Stretching zero-point energy of 2-aza-1,3-butadiene

Consider the 8 bonds of 2-aza-1,3-butadiene (SMILES C=CN=C), with the dihedral C–C–N–C near 180°, leaving out all other motion: 1 is C–N (1.273 Å, a = 2.06 Å⁻¹); 2 is C–N (1.397 Å, a = 2.04 Å⁻¹); 3 is C–C (1.340 Å, a = 1.85 Å⁻¹); 4 is C–H (1.099 Å, a = 1.93 Å⁻¹); 5 is C–H (1.109 Å, a = 1.98 Å⁻¹); 6 is C–H (1.105 Å, a = 1.96 Å⁻¹); 7 is C–H (1.093 Å, a = 1.91 Å⁻¹); 8 is C–H (1.092 Å, a = 1.91 Å⁻¹). With Δrᵢ a bond's extension and aᵢ its Morse parameter, let xᵢ = aᵢΔrᵢ ∈ ℝ, pᵢ = −i∂/∂xᵢ and yᵢ = 1 − exp(−xᵢ). Wilson's kinetic matrix and B3LYP/def2-SVP force constants, rounded and without couplings under 0.4%, give symmetric matrices g and f. In cm⁻¹, H = p·gp + y·fy, with

p·gp = 11.1p₁² + 10.9p₂² + 9.62p₃² + 67.5p₄² + 71.1p₅² + 69.7p₆² + 66.1(p₇² + p₈²) − 4.8p₁p₂ − 5.5(p₁p₄ + p₂p₃) − 6.3p₁p₅ − 5.3p₂p₆ − 5.2p₃p₆ − 5p₃p₇ − 5.1p₃p₈ − 4.9(p₄p₅ + p₇p₈),
y·fy = 67700y₁² + 36300y₂² + 71200y₃² + 36600y₄² + 32100y₅² + 33800y₆² + 39000y₇² + 39200y₈² + 6800y₁y₂ − 2500y₁y₃ + 3800y₁y₄ + 4000y₁y₅ + 9200y₂y₃ − 400y₂y₄ + 2500y₂y₆ + 1000y₃y₆ + 610y₃y₇ + 430y₃y₈ + 420y₄y₅.

Bound its lowest eigenvalue E. All claims are about this model, not about experiment.

Bounds, including any figure marked "at least", are rounded outwards (lower ones down, upper ones up); within lower bounds, ε and d·η/2 are rounded up, and the bonds' energies down. The percentages below come from the printed numbers.

Uncoupled, each bond would be a Morse oscillator with energy √(gᵢᵢfᵢᵢ) − gᵢᵢ/4, in all 864.099 + 626.298 + 825.208 + 1554.907 + 1492.957 + 1517.456 + 1589.059 + 1593.171 = 10063.155. Since |2gᵢⱼpᵢpⱼ| ≤ ε(gᵢᵢpᵢ² + gⱼⱼpⱼ²) for ε = |gᵢⱼ|/√(gᵢᵢgⱼⱼ), and likewise for f, paying for the cross terms leaves the shares (0.567, 0.415, 0.428, 0.863, 0.851, 0.802, 0.862, 0.86) of the gᵢᵢ and (0.83, 0.798, 0.868, 0.948, 0.95, 0.953, 0.994, 0.995) of the fᵢᵢ. So E ≥ 593.11 + 360.85 + 503.41 + 1407.11 + 1343.23 + 1327.88 + 1471.96 + 1474.82 = 8482.37, and with one quantum in bond 2 the next level is at least 9197.3.

Completing a square with any vector field F(x) gives p·gp ≥ div F − F·g⁻¹F. Take F = N(y − η) for a matrix N with diagonal d, so that div F = Σdᵢ(1 − yᵢ), and put η = f⁻¹d/2. What remains is a quadratic form, and

E ≥ tr N − d·η/2 whenever f − Nᵀg⁻¹N ⪰ 0.

For N = diag(689.9, 428.6, 553.4, 1493.5, 1429.9, 1415.9, 1504.5, 1506.3) that matrix has the pivots 21300, 16200, 33700, 2740, 1520, 2690, 3020, 0.485, and E ≥ 9022 − 77.49. The choice N = √(gf) makes the matrix vanish. Its trace is half the sum of the harmonic frequencies 1138.9, 1642.5, 1722.1, 3003.6, 3072.0, 3157.2, 3165.4, 3274.5, which before their rounding is at least 10088.06. It has d = (852.40, 602.99, 810.40, 1569.46, 1507.90, 1532.37, 1604.22, 1608.32) and η = (0.00479, 0.00656, 0.00504, 0.0211, 0.0231, 0.0224, 0.0205, 0.0205), whose unrounded values give d·η/2 ≤ 90.07.

From above, take the product of exp(−bᵢ(1 − mᵢ)xᵢ + bᵢyᵢ), with b = (78.1, 57.71, 86.03, 23.29, 21.25, 22.02, 24.29, 24.35) and means ⟨y⟩ = m = (0.00488, 0.0069, 0.00514, 0.0211, 0.0231, 0.0224, 0.0205, 0.0205). Its energy is 4987.61 (kinetic) + 4987.39 (variances) + 90.56 (m·fm). Ritz's method multiplies it by polynomials in y. Each distance below is to the best opposite bound, 9997.99 or 9998.26, relative to the anharmonic correction 90.07.

method | bound | distance | time
N diagonal | ≥ 8944.51 | 1170% | 40 ms
N on bonds that meet (28 entries) | ≥ 9959.1 | 43% | 70 ms
N full (64 entries) | ≥ 9997.99 | 0.30% | 20 ms
degree 0 (1 function) | ≤ 10065.6 | 75% | 50 ms
degree 2 (45 functions) | ≤ 10001.2 | 3.6% | 60 ms
degree 4 (495 functions) | ≤ 9998.38 | 0.43% | 80 ms
degree 6 (3003 functions) | ≤ 9998.26 | 0.30% | 200 ms

Temple's inequality cannot start, since 9197.3 is 801 below the trial energy. So 9997.99 ≤ E ≤ 9998.26 for 2-aza-1,3-butadiene, and the uncoupled value is too high by at least 64.

Forcing some entries of N to zero, and maximizing its trace again, shows what the 5 kinds of pair with the largest |NᵢⱼNⱼᵢ| are worth; the loss is the fall in the lower bound. Couplings are relative to the geometric mean of the diagonal, and the correlation of the y's is the Ritz state's.

pairs | bonds | in g | in f | correlation | loss
(2,3) | C–N, C–C | −0.269 | 0.090 | −0.184 | 130
(1,2) | C–N, C–N | −0.218 | 0.069 | −0.146 | 100
(3,8) | C–C, C–H | −0.101 | 0.004 | −0.051 | 98
(3,7) | C–C, C–H | −0.099 | 0.006 | −0.051 | 94
(3,6) | C–C, C–H | −0.100 | 0.010 | −0.052 | 97

For other masses, recalculate the full N, and the Ritz value at degree 6 with b and m adapted to the new g. A deuteron on bond 4 makes g₄₄ = 36.37 and 9584.84 ≤ E ≤ 9585.10. A deuteron on bond 5 makes g₅₅ = 38.34 and 9601.39 ≤ E ≤ 9601.65. A deuteron on bond 6 makes g₆₆ = 37.6 and 9593.59 ≤ E ≤ 9593.86. A deuteron on bond 7 makes g₇₇ = 35.61 and 9576.08 ≤ E ≤ 9576.35. A deuteron on bond 8 makes g₈₈ = 35.61 and 9574.93 ≤ E ≤ 9575.20. In this model deuterium therefore prefers bond 8 (C–H), by at least 0.88 cm⁻¹.

Gaps and ratios use the printed bounds unless stated. Intermediate decimals and uncertified values are each rounded from full precision. The final lower bound is that of the full N, kept to eight decimals.